Hydrogen in a hard sphere with an electric field

In atomic units and without spin, H = ½p² − 1/r + 0.2z in the continuum ball r < 3, with ψ = 0 at its wall. Enclose E, the lowest level with L_z = 0. Levels are counted within that sector.

Bounds are rounded outwards (lower ones and floors down, upper ones up). Gaps come from the printed numbers.

Split off U = 0.2z, which is at least −0.6 in the ball. The rest separates, and local energies bound its first levels:
level | orbital | at least | with U = −0.6
1 | 1s | −0.424 | −1.024
2 | 2p | 0.481 | −0.119
3 | 2s | 1.111 | 0.511

Try f = (3 − r)Y(0, 0), where Y(ℓ, m) are normalized spherical harmonics with Condon–Shortley signs.
  zY(0, 0) = r[(√3/3)Y(1, 0)], and ⟨r⟩ = 3/2.
With ⟨½p²⟩ = 5/9 and ⟨1/r⟩ = 5/6, E ≤ 5/9 − 5/6 ≤ −0.277, and the variance is 0.3275. Temple's bound E ≥ ⟨H⟩ − variance/(ρ − ⟨H⟩) needs a floor ρ under level 2 but above ⟨H⟩, and −0.119 is one.

To raise it, replace U by sU − 0.6(1 − s), so that every level rises with s. A floor ρ for one level then stays valid at larger s. There, each negative root of (H − ρ)v = μ(H − ρ)²v in a basis gives a floor ρ + 1/μ for one of the levels below (Lehmann). With 105 polynomials, and each s chosen beforehand from their Ritz values:
s | floor used | new floors, from level 1 | seconds, given the matrices
1 | 0.511 for level 3 | −0.448, 0.437 | 0.004
With ρ = 0.437 as the floor for level 2, the single function f gives E ≥ −0.2778 − 0.3275/0.7148 ≥ −0.74. Four orthogonal functions, each normalized, do better:
function | row of H | row of H² | coefficient
(3 − r)Y(0, 0) | −0.278, 0.441, 0.185, 0 | 0.4047, 0.5126, 0.1080, 0.1554 | 10
(3 − r)(r − 3/2)Y(0, 0) | 0.441, 1.167, 0.122, 0.158 | 0.5126, 3.1511, 0.3946, 0.8327 | −1
r(3 − r)Y(1, 0) | 0.185, 0.122, 0.583, 0.495 | 0.1080, 0.3946, 0.9110, 3.0207 | −5
r(3 − r)(r − 15/8)Y(1, 0) | 0, 0.158, 0.495, 2.883 | 0.1554, 0.8327, 3.0207, 15.4225 | 1
That mixture has ⟨H⟩ ≈ −40.541/127 ≈ −0.319, ⟨H²⟩ ≈ 35.9482/127 ≈ 0.2831 and variance 0.181, so −0.56 ≤ E ≤ −0.31.

Lehmann's lower bound is Temple's for the best mixture. Here it and Ritz's upper bound use polynomials in r, x, y and z that vanish at the wall, and Δ ≈ 0.886 is the distance to level 2.
degree | functions | Lehmann from −0.119 | Lehmann from 0.437 | Ritz | gap/Δ | seconds, given the matrices
1 | 1 | −2.4 | −0.74 | −0.27 | 0.53 | 0.003
2 | 3 | −0.90 | −0.58 | −0.42 | 0.18 | 0.003
3 | 6 | −0.516 | −0.466 | −0.446 | 0.023 | 0.003
4 | 10 | −0.4513 | −0.44891 | −0.44791 | 0.0011 | 0.003
5 | 15 | −0.44807 | −0.448002 | −0.447965 | 4.2e-5 | 0.003
7 | 28 | −0.44796726 | −0.447967187 | −0.447967149 | 4.3e-8 | 0.003

The best function has ⟨z⟩ ≈ −0.242 (f has 0), and its largest weights are 0.9737 on Y(0, 0), 0.0260 on Y(1, 0), 2.8e-4 on Y(2, 0) and 1.6e-6 on Y(3, 0) (uncertified).

Scaling the applied field:
factor | steps in s | level 2's floor before | after | lower | upper
0.1 | 0 | 0.421 | 0.421 | −0.42421 | −0.42420
0.3 | 1 | 0.301 | 0.477 | −0.42612 | −0.42611
0.7 | 1 | 0.061 | 0.459 | −0.43569 | −0.43568
1 | 1 | −0.119 | 0.437 | −0.44797 | −0.44796
1.3 | 2 | −0.299 | 0.410 | −0.46471 | −0.46470